Quantum Max Cut on a graph with 7 vertices and 10 edges

On 7 qubits, hᵢⱼ = (1 − SWAPᵢⱼ)/2 projects on a singlet. Bound the top eigenvalue λ of Σ hᵢⱼ over the 10 edges 1–2, 2–3, 2–4, 2–5, 2–6, 3–4, 3–6, 4–5, 5–6, 6–7.

Bounds are rounded outwards (lower ones down, upper ones up). Percentages come from the printed bounds, and the share of λ that the matching achieves is rounded down.

Any state's score bounds λ from below. A maximum cut, {1,3,5,7} | {2,4,6}, misses 2–4, 2–6, and scores 8/2 as a product state. Singlets on the matching 2–5, 3–4, 6–7 leave 1/4 on the other edges, and score 3 + 7/4 = 4.75.

From above, a star of d edges has Σh ≤ (d+1)/2, so the positive parts of 2⟨h⟩ − 1 form a fractional matching. Its dual, yᵢ + yⱼ ≥ 1 with y = 1 on {2,4,6} (0 elsewhere), gives λ ≤ (10 + 3)/2 = 6.5.

Squares of Hermitian operators are nonnegative, and expand by h² = h and {hᵢⱼ, hᵢₖ} = (hᵢⱼ + hᵢₖ − hⱼₖ)/2.
  (8 − 5h₁₂ − 3(h₂₃ + h₂₅) − h₂₄ − 2h₂₆)² = 64 − 32.5h₁₂ − 22.5(h₂₃ + h₂₅) − 8.5h₂₄ − 16h₂₆ − 7.5(h₁₃ + h₁₅) − 2.5h₁₄ − 5h₁₆ − 1.5(h₃₄ + h₄₅) − 4.5h₃₅ − 3(h₃₆ + h₅₆) − h₄₆, weight 2
  (9 − 5h₁₂ − 3(h₂₃ + h₂₅) − 2(h₂₄ + h₂₆))² = 81 − 40h₁₂ − 27(h₂₃ + h₂₅) − 19(h₂₄ + h₂₆) − 7.5(h₁₃ + h₁₅) − 5(h₁₄ + h₁₆) − 3(h₃₄ + h₃₆ + h₄₅ + h₅₆) − 4.5h₃₅ − 2h₄₆, weight 4
  (8 − 3h₂₄ − 5(h₃₄ + h₄₅))² = 64 − 24h₂₄ − 35(h₃₄ + h₄₅) − 7.5(h₂₃ + h₂₅) − 12.5h₃₅, weight 6
  (4 − h₂₆ − 2(h₃₆ + h₅₆ + h₆₇))² = 16 − 4h₂₆ − 7(h₃₆ + h₅₆ + h₆₇) − (h₂₃ + h₂₅ + h₂₇) − 2(h₃₅ + h₃₇ + h₅₇), weight 15
  (9 − 2h₂₆ − 4(h₃₆ + h₅₆) − 5h₆₇)² = 81 − 19h₂₆ − 34(h₃₆ + h₅₆) − 40h₆₇ − 4(h₂₃ + h₂₅) − 5h₂₇ − 8h₃₅ − 10(h₃₇ + h₅₇), weight 3
The weighted sum is ≥ 0, with constant 2×64 + 4×81 + 6×64 + 15×16 + 3×81 = 1319. Dropping non-edges, each coefficient of −h should reach 225:
  1–2: 2×32.5 + 4×40 = 225
  2–3, 2–5: 2×22.5 + 4×27 + 6×7.5 + 15×1 + 3×4 = 225
  2–4: 2×8.5 + 4×19 + 6×24 = 237
  2–6: 2×16 + 4×19 + 15×4 + 3×19 = 225
  3–4, 4–5: 2×1.5 + 4×3 + 6×35 = 225
  3–6, 5–6: 2×3 + 4×3 + 15×7 + 3×34 = 225
  6–7: 15×7 + 3×40 = 225
So λ ≤ 1319/225 < 5.8623.

Diagonalization certifies 5.53484 ≤ λ ≤ 5.53485. Measured from the lower end, the stars are 17% off and these squares 5.9%. At level k of a hierarchy, a semidefinite program finds the best sum of squares of degree-k polynomials in Paulis or swaps:
  Pauli level 1 (16 moments): λ ≤ 7.3751, 33% off
  swap level 1 (81 moments): λ ≤ 5.5729, 0.69% off
  Pauli level 2 (81 moments): λ ≤ 5.5486, 0.25% off
  swap level 2 (141 moments, 0.8 s): λ ≤ 5.53485, <0.001% off

Uncertified ⟨h⟩ at swap level 1 (in brackets, the top eigenstate), for one edge of each symmetry class: 0.88 (0.92) on 1–2, 0.41 (0.38) on 2–3, 0.20 (0.21) on 2–4, 0.29 (0.27) on 2–6, 0.73 (0.73) on 3–4, 0.57 (0.57) on 3–6, 0.77 (0.78) on 6–7. The relaxation puts 7.512 on the 21 pairs within {1…7}, where a total spin ≥ 1/2 allows (7 − 1)(7 + 3)/8 = 7.5. That constraint alone gives 5.5727, closing 1% of the gap.

Total spin 7/2 scores 0. For each lower total spin S, the top eigenvalue, and its bound from swap level 1 with ⟨hS²⟩ = S(S+1)⟨h⟩ imposed:
  S = 5/2, irrep [6,1], dimension 7 − 1 = 6: 3.041; bound 3.042
  S = 3/2, irrep [5,2], dimension 21 − 7 = 14: 4.796; bound 4.817
  S = 1/2, irrep [4,3], dimension 35 − 21 = 14: 5.535; bound 5.570
Only S = 1/2 has a bound reaching λ.

By the printed squares alone, the matching achieves 4.75/5.8623 ≥ 81.0% of λ.